Ground-state bootstrap of two coupled Kerr oscillators

Bosonic modes a and b have, with no cut-off on the number of quanta,
  H = a†²a² − a†a + b†²b² − b†b + 0.25(a†b†a + a†ab).
Bound its lowest eigenvalue E₀ on both sides.

Bounds, including derived ones, are rounded outwards (lower ones down, upper ones up). Widths, growth factors and percentages come from the printed numbers.

H conserves a†a. Means are taken in a ground state, averaged over all phase rotations that fix H and complex conjugation, so they are real. The equations of motion are
  [a, H] = 2a†a² + 0.25b†a + 0.25ab − a
  [b, H] = 2b†b² + 0.25a†a − b
Stationarity, ⟨[O, H]⟩ = 0, gives
  O = b: 2⟨b†b²⟩ + 0.25⟨a†a⟩ − ⟨b⟩ = 0
  O = b²: 4⟨b†b³⟩ + 0.5⟨a†ab⟩ = 0
  O = a†ab: 2⟨a†b†ab²⟩ + 0.25⟨a†²a²⟩ − ⟨a†ab⟩ + 0.25⟨a†a⟩ = 0
No operator lowers the ground energy, so ⟨O†[H, O]⟩ ≥ 0:
  O = a: −2⟨a†²a²⟩ − 0.5⟨a†ab⟩ + ⟨a†a⟩ ≥ 0
  O = a†: 2⟨a†²a²⟩ + 0.5⟨a†ab⟩ + 3⟨a†a⟩ + 0.5⟨b⟩ − 1 ≥ 0
  O = b: −2⟨b†²b²⟩ − 0.25⟨a†ab⟩ + ⟨b†b⟩ ≥ 0
  O = b†: 2⟨b†²b²⟩ + 0.25⟨a†ab⟩ + 3⟨b†b⟩ − 1 ≥ 0
  O = a†b: 2⟨a†²b†a²b⟩ − 2⟨a†b†²ab²⟩ − 0.25⟨a†²a²b⟩ + 0.5⟨a†b†ab²⟩ + 4⟨a†b†ab⟩ − 2⟨b†²b²⟩ − 0.5⟨a†ab⟩ + 0.5⟨b†b²⟩ ≥ 0

For a short certificate, H equals −2.25 + v†Gv, where the positive pivots of G's Gaussian elimination show that it is a sum of squares:
  v = (b², b†b, a†a, b, b†, 1), G = [0.108, 0, 0, 0.05872, 0, 0.026; 0, 0.892, 0, −0.22192, 0.1632, −1.025; 0, 0, 1, 0.1663, 0.0837, −1; 0.05872, −0.22192, 0.1663, 0.11902, −0.026, 0.1064; 0, 0.1632, 0.0837, −0.026, 0.03898, −0.2696; 0.026, −1.025, −1, 0.1064, −0.2696, 2.21102], pivots ≈ 0.11, 0.89, 1.0, 0.0042, 0.0020, 0.023
So E₀ ≥ −2.25. With squares only, the optimum has ⟨(a†a − 1)(a†a − 2)⟩ = −0.11, which no whole number of quanta allows. Imposing the sign of such products, near the mean numbers that diagonalization gives for the Kerr modes and their total, closes 26% of its distance from the best upper bound found below.

By themselves, squares O†O with O above degree 2 add nothing, since their leading terms can't cancel. They count in the rows that impose both ⟨O†O⟩ ≥ 0 and ⟨O†[H, O]⟩ ≥ 0, which do not use the products. The table has the least and greatest ⟨H⟩ that the constraints allow, for all O up to a degree, from exactly checked semidefinite duals. The width between them is relative to 1.44, the best upper bound's gain over the best coherent state, whose energy is about −0.721.

constraints | free moments | lower | upper | width | seconds
squares only | 13 | −2.2145 | none | — | 0.04
squares and such products | 13 | −2.2017 | none | — | 0.07
both, degree 2 | 18 | −2.2145 | −0.30 | 1.3 | 0.1
both, degree 3 | 31 | −2.190 | −1.77 | 0.29 | 0.3
both, degree 4 | 47 | −2.16524996 | −2.16524995 | 6.9×10⁻⁹ | 0.9

A trial state with 30 oscillator states a mode gives E₀ ≤ −2.16524995. With constraints left out at degree 3, each bound's distance from the opposite end of the best interval, [−2.16524996, −2.16524995], grows by the factor in brackets:

restriction | lower | upper
O above degree 2 only annihilates | −2.214 (×2.0) | −0.31 (×4.7)
O above degree 2 has at most one creation operator | −2.192 (×1.1) | −0.34 (×4.6)
no O above degree 2 mixes modes | −2.190 (×1.0) | −1.56 (×1.5)
⟨O†[H, O]⟩ ≥ 0 only to degree 2, stationarity kept | −2.190 (×1.0) | −0.34 (×4.6)
⟨O†O⟩ only to degree 2 | −2.213 (×1.9) | −1.63 (×1.4)

With ⟨H⟩ at most the trial state's energy, the constraints bound other means, beside uncertified values.

mean of | certified at degree 3 | an optimum with squares only
a†a | [0.99, 1.33] | 1.15
b†b | [1.047, 1.100] | 1.08
a†²a² | [−0.01, 0.43] | 0.20
a†b†ab | [1.04, 1.44] | 1.25

The best coherent state, rounded to a = −0.8 and b = −0.8, gives E₀ ≤ −0.716. On the Fock states |1, 0⟩, |1, 1⟩, |1, 2⟩, |1, 3⟩,
  H = [−1, 0.25, 0, 0; 0.25, −2, 0.25√2, 0; 0, 0.25√2, −1, 0.25√3; 0, 0, 0.25√3, 2],
and the vector (−0.21, 1, −0.32, 0.03) gives E₀ ≤ −2.16514. The ratio ⟨a†²a²⟩/⟨a†a⟩² is in [0, 0.44], so the number distribution is narrower than Poisson's.